He⁺ in a spherical cavity with a harmonic potential and a Neumann wall: Temple and Lehmann bounds

In atomic units, H = −½∇² − 2/r + 0.00125r² acts in the 3D continuum region r < 8, with ∂ψ/∂r = 0 at r = 8. Enclose E, the lowest level with ℓ = 3. Levels are counted within that sector.

Bounds, including intermediate ones, are rounded outwards (lower ones down, upper ones up). Gaps and percentages come from the printed numbers.

If E < ρ ≤ E₂, the second level, then (H − E)(H − ρ) ≥ 0. That gives Temple's E ≥ ⟨H⟩ − variance/(ρ − ⟨H⟩) whenever ⟨H⟩ < ρ. A polynomial with one node whose local energy Hψ/ψ is proved to exceed 0.167 shows that E₂ does too. Rounding down, take ρ = 0.16.

Put r = 8x and write the radial function as r³ f(x). On 0 < x < 1,
  Hf = [−25x f″ − 200f′ − (800 − 256x³)f]/(3200x).
The measure is x⁸ dx, and f needs f′(1) = −3f(1). The first three basis functions are
  f₁ = 4 − 3x,  Hf₁ = −(13/16)/x + 3/4 + (8/25)x² − (6/25)x³
  f₂ = 5x − 4x²,  Hf₂ = −(5/16)/x − 11/16 + x + (2/5)x³ − (8/25)x⁴
  f₃ = 6x² − 5x³,  Hf₃ = −27/32 − (21/64)x + (5/4)x² + (12/25)x⁴ − (2/5)x⁵
i, j | ⟨fᵢ, fⱼ⟩ | ⟨fᵢ, Hfⱼ⟩ | ⟨Hfᵢ, Hfⱼ⟩
1, 1 | 97/495 | −5263/343200 | 230299/100100000
1, 2 | 2/11 | −46777/3603600 | ≈0.00237939489
2, 2 | 73/429 | −379853/36036000 | ≈0.00261042429
1, 3 | 145/858 | −4421/400400 | ≈0.00248734513
2, 3 | 29/182 | −68199/8008000 | ≈0.00289097575
3, 3 | 41/273 | −66851/10472000 | ≈0.00337929879

Alone, f₁ has ⟨H⟩ = −15789/201760 ≈ −0.0783 and variance 0.005617. Subtracting 0.005617/0.2383 ≈ 0.0236 gives E ≥ −0.1019.
The 2×2 secular equation ε² − 0.157235ε − 0.0238490 ≈ 0 has roots −0.094673 and 0.25191 (rounded up), so E ≤ −0.094673. Lehmann's vector, which maximizes the Temple bound, is near
  f = 2f₁ − f₂ = 8 − 11x + 4x²,
  Hf = −(21/16)/x + 35/16 − x + (16/25)x² − (22/25)x³ + (8/25)x⁴,
with ⟨H⟩ ≈ −0.08803 and variance 0.002376. Subtracting 0.002376/0.2480 ≈ 0.00958 gives E ≥ −0.09761.
The 3×3 secular equation ε³ − 0.927924ε² + 0.0482473ε + 0.0142985 ≈ 0 has roots −0.096902, 0.17328 and 0.85155 (rounded up), so E ≤ −0.096902. Lehmann's vector is near
  f = 7f₁ − 7f₂ + 2f₃ = 28 − 56x + 40x² − 10x³,
  Hf = −(7/2)/x + 67/8 − (245/32)x + (237/50)x² − (112/25)x³ + (16/5)x⁴ − (4/5)x⁵,
with ⟨H⟩ ≈ −0.092713 and variance 0.001152. Subtracting 0.001152/0.2527 ≈ 0.004559 gives E ≥ −0.09728.

More polynomials close the gap, which is given relative to Δ = E₂ − E ≈ 0.264:
functions | Ritz upper | Temple with Ritz's vector | Lehmann lower | gap/Δ | seconds
1 | −0.078 | −0.102 | −0.102 | 0.091 | 0.002
2 | −0.0946 | −0.1016 | −0.0974 | 0.011 | 0.003
3 | −0.09690 | −0.09802 | −0.09724 | 0.0013 | 0.003
4 | −0.097080 | −0.097160 | −0.097136 | 2.1e-4 | 0.004
6 | −0.097088366 | −0.097088457 | −0.097088436 | 2.7e-7 | 0.007
8 | −0.097088370408 | −0.097088370468 | −0.097088370452 | 1.7e-10 | 0.01

At ρ = 0.16, raising the lower bound from −0.09724 to −0.097088370452 closes 45% of the 3-function gap.

The sector's lowest level of H + g/r is concave in g, with slope ⟨1/r⟩. Local-energy bounds put it above −0.08050 at g = 0.1, above −0.11382 at g = −0.1 and below −0.09708 at g = 0. The two chords give 0.1658 ≤ ⟨1/r⟩ ≤ 0.1674.